Sums of squares for a spin-½ chain with XYY, ZZ and Z terms

Each site n ∈ ℤ has a spin ½, with Pauli matrices Xₙ, Yₙ, Zₙ, and

H = Σₙ [XₙYₙ₊₁Yₙ₊₂ − ZₙZₙ₊₁ − 1.5 Zₙ].

Bound the ground-state energy per site, e, by writing H as a constant plus squares.

Bounds are rounded outwards (lower ones down, upper ones up), but values after ≈ are rounded to the nearest. Gaps come from the printed numbers.

Term by term, e ≥ −3.5. Anticommuting terms do better, with a term shared among its translates where that helps: ((1/3)X₁Y₂Y₃ + (1/3)X₂Y₃Y₄ + (1/3)X₃Y₄Y₅ − 1.5Z₃)² = 31/12, which leaves −Z₁Z₂, so e ≥ −√(31/12) − 1 ≥ −2.608.

A square A†A has a nonnegative mean, and a Pauli string's lies in [−1, 1]. Write ≃ for equality once summed over translates.
A = 6 − Z₂ − 5Z₁Z₂ + X₂Y₃Y₄ has A†A = 63 + 10Z₁ − 12Z₂ − 60Z₁Z₂ + 12X₂Y₃Y₄ ≃ 63 − 2Z₁ − 60Z₁Z₂ + 12X₁Y₂Y₃.
B = 12 − 11Z₃ + 2X₁Y₂Y₃ + 2X₂Y₃Y₄ + 2X₃Y₄Y₅ has B†B = 277 − 264Z₃ + 48X₁Y₂Y₃ + 48X₂Y₃Y₄ + 48X₃Y₄Y₅ ≃ 277 − 264Z₁ + 144X₁Y₂Y₃.
The summand of H is then ≃ (1/60) A†A + (1/180) B†B − 233/90, so e ≥ −233/90 ≈ −2.5889.

Matrix-product states of bond dimension χ give e ≤ −2.537 (χ = 2), −2.574922 (χ = 4) and −2.574928 (χ = 8 to 32). From its unrounded means, the best has ⟨A†A⟩ = 0.62 and ⟨B†B⟩ = 0.65. With their weights these contribute 0.0103 + 0.0036 = 0.0139, which up to rounding is its excess over −233/90. The best product state found has −2.500000, which puts the correlation energy at about 0.074928. Gaps to −2.574928 below are fractions of that.

A semidefinite program finds the best squares built from all strings, of limited length, in a window of sites, with leftover terms of H bounded by their size:

most factors | most sites spanned | window | strings | e ≥ | gap | time
1 | 1 | 4 | 13 | −3.5 | 12× | 0.01 s
1 | 1 | 12 | 37 | −3.5 | 12× | 0.01 s
2 | 2 | 4 | 40 | −2.592 | 23% | 0.02 s
2 | 2 | 10 | 112 | −2.5769 | 2.6% | 0.06 s
2 | 3 | 6 | 100 | −2.5764 | 2.0% | 0.05 s
3 | 3 | 4 | 112 | −2.5772 | 3.0% | 0.04 s
3 | 3 | 6 | 208 | −2.5762 | 1.7% | 0.1 s
2 | 3 | 10 | 184 | −2.57546 | 0.71% | 0.2 s
3 | 3 | 8 | 304 | −2.574995 | 0.089% | 0.7 s
3 | 3 | 12 | 496 | −2.574971 | 0.057% | 4 s
3 | 4 | 6 | 397 | −2.5762 | 1.7% | 0.5 s
4 | 4 | 6 | 640 | −2.5762 | 1.7% | 2 s

So −2.574971 ≤ e ≤ −2.574928. The lower bound comes from the row (3, 3, 12), by a separate certificate that is not printed. The row (2, 3, 10) falls from −2.57546 to −2.5772 when the squares may not use Yₙ anywhere, −2.5769 without Xₙ, −2.5763 without XₙXₙ₊₁, −2.5763 without YₙYₙ₊₁, −2.57567 without ZₙYₙ₊₁, −2.57564 without YₙZₙ₊₁, −2.57562 without XₙZₙ₊₁ and −2.57561 without ZₙXₙ₊₁. Other strings, which it uses no more than these, were not tested.

uncertified mean | best row's optimum | trial state
XₙYₙ₊₁Yₙ₊₂ | −0.146 | −0.146
ZₙZₙ₊₁ | 0.978 | 0.978
Zₙ | 0.967 | 0.967